Twelve strictly correlated electrons in a dome-shaped cloud

In continuous three-dimensional space, twelve electrons have a density ρ ∝ (1 − r²/4) for r < 2. Pairs at distance d repel with w = 1/d. V is the least mean repulsion of any plan, a joint distribution of the 12 positions with density ρ.

Bounds on V and on integrals are rounded outwards (lower ones down, upper ones up), and percentages come from the printed numbers unless stated otherwise. The tangent's constant term is rounded down.

For a closed-form bound, project each position stereographically to a unit vector X in four dimensions, with r = 1.2 on the equator. Then 1/d = cc′/|X − X′| for c² = 2.4/(1.44 + r²). By its tangent in |X − X′|² near 1.5², 1/|X − X′| is at least 0.7037 + 0.2963 X·X′. The pair sums are squares of Σc and ΣcX less self-terms, and a mean square is at least the squared mean. With ∫ρc ≥ 10.84, ∫ρc² ≤ 10.04 and |∫ρcX| ≥ 0.59, this gives V ≥ ½[0.7037(10.84² − 10.04) + 0.2963(0.59² − 10.04)] ≥ 36.3.

Upper bounds. The mean number N(r) within r is 1, 2, … at r = 0.658, 0.842, 0.977, 1.09, 1.19, 1.29, 1.38, 1.47, 1.56, 1.65, 1.77. Cut ρ into 2400 thin shells of equal weight, deal them into 200 equally likely configurations, optimize each one's angles and rotate it at random. Placing electrons at N(r) = t, 1 + t, 2 + t, … for 0 < t < 1 gives V ≤ 38.873, the zigzag t, 2 − t, 2 + t, 4 − t, 4 + t, … gives 38.825, and annealing the deal gives 38.810 (10 s).

Lower bounds. Suppose w ≥ g = u(r) + u(r′) + Σ_{l≤L} K_l(r, r′) P_l(cos θ) at all radii and mutual angles θ, where each kernel K_l is positive semidefinite. Summed over all pairs and self-pairs, its term is a sum of squared multipole moments, which average at least those of ρ (zero for l > 0). So V ≥ 11∫ρu + ½∬ρρK₀ − ½Σ∫ρK_l(r, r). A semidefinite program finds g in 20 radial splines, and interval arithmetic checks it everywhere, lowering it slightly where needed. Gaps to the best plan are relative to its repulsion:
L | unknowns | V ≥ | gap | time | g at r = r′ = 1.3
0 | 210 | 27.790 | 28% | 6 s | 0.385
1 | 420 | 36.398 | 6.2% | 7 s | 0.542 + 0.236 cos θ
2 | 630 | 38.110 | 1.8% | 8 s | 0.592 + 0.310 cos θ + 0.103 P₂
3 | 840 | 38.711 | 0.26% | 9 s | 0.624 + 0.370 cos θ + 0.173 P₂ + 0.058 P₃
4 | 1050 | 38.767 | 0.11% | 10 s | 0.636 + 0.393 cos θ + 0.205 P₂ + 0.082 P₃ + 0.019 P₄
6 | 1470 | no gain | 0.11% | 14 s | 0.636 + 0.394 cos θ + 0.205 P₂ + 0.082 P₃ + 0.019 P₄
Terms of g under 0.0005 in size are left out.

So 38.767 ≤ V ≤ 38.810. What follows is uncertified. In the best plan, multipole fluctuations account for 5% of the unrounded gap (l = 1), 11% (l = 2), 4% (l = 3) and 9% (l = 4). The rest is any other l, w − g on the plan's pairs, and discretization.

The bound's derivative approximates the Kantorovich potential v = δV/δρ; a trap −v would balance the repulsion. The last three columns are averages over the best plan, for an electron at r and for the count within r:
r | N(r) | ρ | v − v(1.9) | r² × outward force | distance to nearest neighbour | count's variance
0.38 | 0.20 | 0.86 | 3.70 | 0.19 | 1.1 | 0.16
0.55 | 0.60 | 0.83 | 3.44 | 0.54 | 1.1 | 0.24
0.81 | 1.80 | 0.75 | 2.88 | 1.61 | 1.1 | 0.16
0.98 | 3.02 | 0.68 | 2.44 | 2.63 | 1.2 | 1.06
1.1 | 4.09 | 0.62 | 2.10 | 3.44 | 1.2 | 0.29
1.2 | 5.08 | 0.57 | 1.82 | 4.11 | 1.2 | 0.65
1.3 | 6.15 | 0.52 | 1.53 | 4.75 | 1.3 | 0.26
1.4 | 7.26 | 0.46 | 1.25 | 5.36 | 1.3 | 0.79
1.6 | 9.46 | 0.32 | 0.720 | 6.63 | 1.3 | 1.50
1.7 | 10.44 | 0.25 | 0.469 | 7.11 | 1.3 | 0.29
1.8 | 11.24 | 0.17 | 0.231 | 7.53 | 1.4 | 0.37
1.9 | 11.79 | 0.087 | 0 | 8.00 | 1.4 | 0.16

How closely the rounded series for g follow w at r = r′ = 1.3:
θ | w | L = 1 | L = 2 | L = 4
15° | 2.947 | 0.770 | 0.984 | 1.279
30° | 1.486 | 0.746 | 0.925 | 1.132
45° | 1.005 | 0.709 | 0.837 | 0.943
60° | 0.769 | 0.660 | 0.734 | 0.766
75° | 0.632 | 0.603 | 0.631 | 0.630
90° | 0.544 | 0.542 | 0.541 | 0.541
105° | 0.485 | 0.481 | 0.471 | 0.483
120° | 0.444 | 0.424 | 0.424 | 0.444
150° | 0.398 | 0.338 | 0.388 | 0.398
180° | 0.385 | 0.306 | 0.385 | 0.385

Each program's dual is a relaxed pair distribution. In any plan 12 + 2⟨Σ_{i<j} P_l(cos θ)⟩ is a mean square, but these distributions need to keep it nonnegative only for l ≤ L:
l | L = 1 | L = 2 | L = 4 | plan
1 | 0.2 | 0.1 | 0.05 | 0.1
2 | −50 | 0.7 | 1.2 | 1.3
3 | 29 | −42 | 0.6 | 0.7
4 | 53 | 63 | 0.7 | 1.5
5 | −6 | 4 | 20 | 22
6 | −16 | 36 | 32 | 23

Some of the plan's configurations, as radii and angles from the outermost, with their repulsion before rounding:
1.9 at 0°, 1.5 at 176°, 1.5 at 112°, 1.5 at 75°, 1.4 at 96°, 1.4 at 96°, 1.2 at 119°, 1.2 at 120°, 1.0 at 52°, 0.94 at 51°, 0.94 at 51°, 0.30 at 158°: repulsion 39.0
1.8 at 0°, 1.8 at 84°, 1.5 at 174°, 1.5 at 113°, 1.5 at 114°, 1.2 at 63°, 1.2 at 63°, 1.1 at 59°, 1.1 at 114°, 1.1 at 115°, 0.73 at 42°, 0.44 at 141°: repulsion 38.8
1.8 at 0°, 1.8 at 84°, 1.6 at 172°, 1.6 at 102°, 1.3 at 67°, 1.3 at 111°, 1.3 at 114°, 1.1 at 66°, 0.95 at 53°, 0.95 at 129°, 0.76 at 46°, 0.52 at 132°: repulsion 38.7
1.8 at 0°, 1.8 at 84°, 1.6 at 175°, 1.6 at 101°, 1.4 at 68°, 1.3 at 112°, 1.3 at 113°, 1.2 at 65°, 0.90 at 52°, 0.90 at 128°, 0.75 at 48°, 0.58 at 131°: repulsion 38.7
1.7 at 0°, 1.7 at 82°, 1.7 at 176°, 1.7 at 100°, 1.4 at 68°, 1.4 at 111°, 1.3 at 114°, 1.2 at 66°, 0.89 at 128°, 0.89 at 53°, 0.71 at 47°, 0.64 at 131°: repulsion 38.7